Casimir inequalities for the spin-(2, ½, ½) Heisenberg distorted diamond chain

Each cell n ∈ ℤ has spins aₙ, bₙ and cₙ of lengths 2, ½ and ½ (ħ = 1), and

H = Σₙ [4 (aₙ·bₙ + cₙ·aₙ₊₁) + bₙ·cₙ − 4 (aₙ·cₙ + bₙ·aₙ₊₁)].

Bound the ground-state energy per cell, e, in exact rationals by adding angular momenta.

Bounds and percentage ranges are rounded outwards (lower ends down, upper ends up). The gap and percentages come from the printed bounds.

Averaged over n, let x = ⟨aₙ·bₙ + cₙ·aₙ₊₁⟩/2, y = ⟨bₙ·cₙ⟩ and z = ⟨aₙ·cₙ + bₙ·aₙ₊₁⟩/2, so that e = 8x + y − 8z. A block here is two groups of spins, with one coupling inside each and one between them. The pairs in a group of total length A add up to [A(A + 1) − Σs(s + 1)]/2, and groups of lengths A ≥ B have a scalar product in [−B(A + 1), AB]. A block's lowest level, averaged over its images under the lattice's symmetries, is a linear inequality on the means, and a linear program combines these.

Single bonds give x ≥ −3/2, y ≥ −3/4 and z ≤ 1, so e ≥ −12 − 3/4 − 8 = −83/4 = −20.75.

Blocks of three spins:
- b₁·(a₁ + c₁) ≥ −½×(5/2 + 1), so x + y ≥ −7/4 (the last optimum had −9/4).
Then e = 7x + (x + y) − 8z ≥ −21/2 − 7/4 − 8 = −81/4 = −20.25. An optimal point is x = −3/2, y = −1/4, z = 1. Such blocks of four, five or six gain nothing in x, y and z alone.

All two-group blocks of up to six among seven consecutive spins (ordered a₁, b₁, c₁, a₂, …), with 12 unknowns, stay at −81/4.

From above, take products of blocks in which two groups at full length are coupled to their least total spin. The projection theorem gives the moments, and a bond between blocks has their product. Periods of 1, 2 and 3 cells were searched.
- Single spins, repeated every two cells: point a₁, c₁, b₂ up and b₁, a₂, c₂ down. Then x = −1, y = −1/4 and z = 1, so e ≤ −65/4 = −16.25.
- Pairs: nothing lower was found.
- Up to five spins: nothing lower was found.

Numerically, weighted clusters of 9 spins certify e ≥ −18.798 (0.4 s for the best cluster tried), and a matrix-product state of bond dimension 32 certifies e ≤ −18.545 (2 s). The gap between the rational bounds −81/4 and −65/4 is 4.00, about 22% of |e| ≈ 18.545. By the numerical bounds, the rational lower bound's own error is 36 to 43% of that gap.

The matrix-product state has x = −1.3701, y = −0.2698 and z = 0.9144 (uncertified). Its excess over −81/4 is the sum of each inequality's slack times its multiplier:

inequality | slack | multiplier | product
x ≥ −3/2 | 0.1299 | 7 | 0.9093
x + y ≥ −7/4 | 0.1101 | 1 | 0.1101
z ≤ 1 | 0.0856 | 8 | 0.6848

These products, from the rounded means, add up to 1.7042.